Local energies for the quantum Blume–Capel model on a square

The bonds ⟨ij⟩ are 1–2, 1–4, 2–3, 3–4. For spins 1, H = Σ J SᵢᶻSⱼᶻ + Σ D (Sᵢᶻ)² − Σ h Sᵢˣ. Enclose the lowest eigenvalue E₀ for
  J = −1; D = 4; h = 2

Bounds are rounded outwards (lower ones down, upper ones up). Percentages come from the rounded numbers as printed.

To avoid roots, write each coefficient as ψ times √2 for every site with Sᶻ = 0. No off-diagonal element is positive, so by Perron–Frobenius some ground state is nonnegative and has every symmetry. Up to the site permutations (1 2 3 4) and (1 3), and flipping all spins, the amplitudes (with their weights) are ψ₁ on ↑↑↑↑ (2), ψ₂ on ↑↑↑0 (16), ψ₃ on ↑↑↑↓ (8), ψ₄ on ↑↑00 (32), ψ₅ on ↑↑0↓ (32), ψ₆ on ↑↑↓↓ (4), ψ₇ on ↑0↑0 (16), ψ₈ on ↑0↑↓ (16), ψ₉ on ↑000 (64), ψ₁₀ on ↑00↓ (32), ψ₁₁ on ↑0↓0 (16), ψ₁₂ on ↑↓↑↓ (2), ψ₁₃ on 0000 (16). The weight w counts the configurations that share an amplitude, times 2 for each site with Sᶻ = 0. H is symmetric for the squared norm Σ wψ², and ⟨H⟩ = Σ wψ(Hψ)/Σ wψ². On the amplitudes, H acts as
  (Hψ)₁ = 12ψ₁ − 8ψ₂
  (Hψ)₂ = −ψ₁ + 10ψ₂ − ψ₃ − 4ψ₄ − 2ψ₇
  (Hψ)₃ = −2ψ₂ + 16ψ₃ − 4ψ₅ − 2ψ₈
  (Hψ)₄ = −2ψ₂ + 7ψ₄ − 2ψ₅ − 4ψ₉
  (Hψ)₅ = −ψ₃ − 2ψ₄ + 12ψ₅ − ψ₆ − 2ψ₁₀ − 2ψ₁₁
  (Hψ)₆ = −8ψ₅ + 16ψ₆
  (Hψ)₇ = −2ψ₂ + 8ψ₇ − 2ψ₈ − 4ψ₉
  (Hψ)₈ = −ψ₃ − 2ψ₇ + 14ψ₈ − 4ψ₁₀ − ψ₁₂
  (Hψ)₉ = −2ψ₄ − ψ₇ + 4ψ₉ − 2ψ₁₀ − ψ₁₁ − 2ψ₁₃
  (Hψ)₁₀ = −2ψ₅ − 2ψ₈ − 4ψ₉ + 9ψ₁₀
  (Hψ)₁₁ = −4ψ₅ − 4ψ₉ + 8ψ₁₁
  (Hψ)₁₂ = −8ψ₈ + 20ψ₁₂
  (Hψ)₁₃ = −8ψ₉
The row sums are 4, 2, 8, −1, 4, 8, 0, 6, −4, 1, 0, 12, −8, so E₀ ≥ −8 (Gershgorin).

For any positive ψ, the lowest level is a weighted average of the entry-by-entry ratios Hψ/ψ, as the overlap of ψ with that nonnegative ground state shows. So the least ratio is a lower bound (Barta), while ⟨H⟩ is an upper bound. ψ = (1, 1, 1, 2, 1, 1, 1, 1, 2, 1, 1, 1, 4) gives Hψ = (4, −2, 8, 2, 2, 8, −4, 6, −8, −3, −4, 12, −16), with ratios 4, −2, 8, 1, 2, 8, −4, 6, −4, −3, −4, 12, −4. The least gives E₀ ≥ −4, and ⟨H⟩ = (8 − 32 + 64 + 128 + 64 + 32 − 64 + 96 − 1024 − 96 − 64 + 24 − 1024)/(2 + 16 + 8 + 128 + 32 + 4 + 16 + 16 + 256 + 32 + 16 + 2 + 256) = −118/49 ≤ −2.4081.

ψ = (2, 2, 1, 4, 2, 1, 4, 2, 8, 4, 4, 1, 18) gives Hψ = (8, −7, 0, −12, −2, 0, −8, 2, −28, −4, −8, 4, −64), with ratios of about 4, −3.5, 0, −3, −1, 0, −2, 1, −3.5, −1, −2, 4, −3.56. The least gives E₀ ≥ −32/9 ≥ −3.5556, and ⟨H⟩ = (32 − 224 − 1536 − 128 − 512 + 64 − 14336 − 512 − 512 + 8 − 18432)/(8 + 64 + 8 + 512 + 128 + 4 + 256 + 64 + 4096 + 512 + 256 + 2 + 5184) ≤ −3.2529.

Hence −3.5556 ≤ E₀ ≤ −3.2529, a gap of 9.3% of the trial energy's depth below the best unsymmetrized configuration (at 0). Numerically (uncertified) E₀ ≈ −3.3228, so the lower bound has 77% of the slack.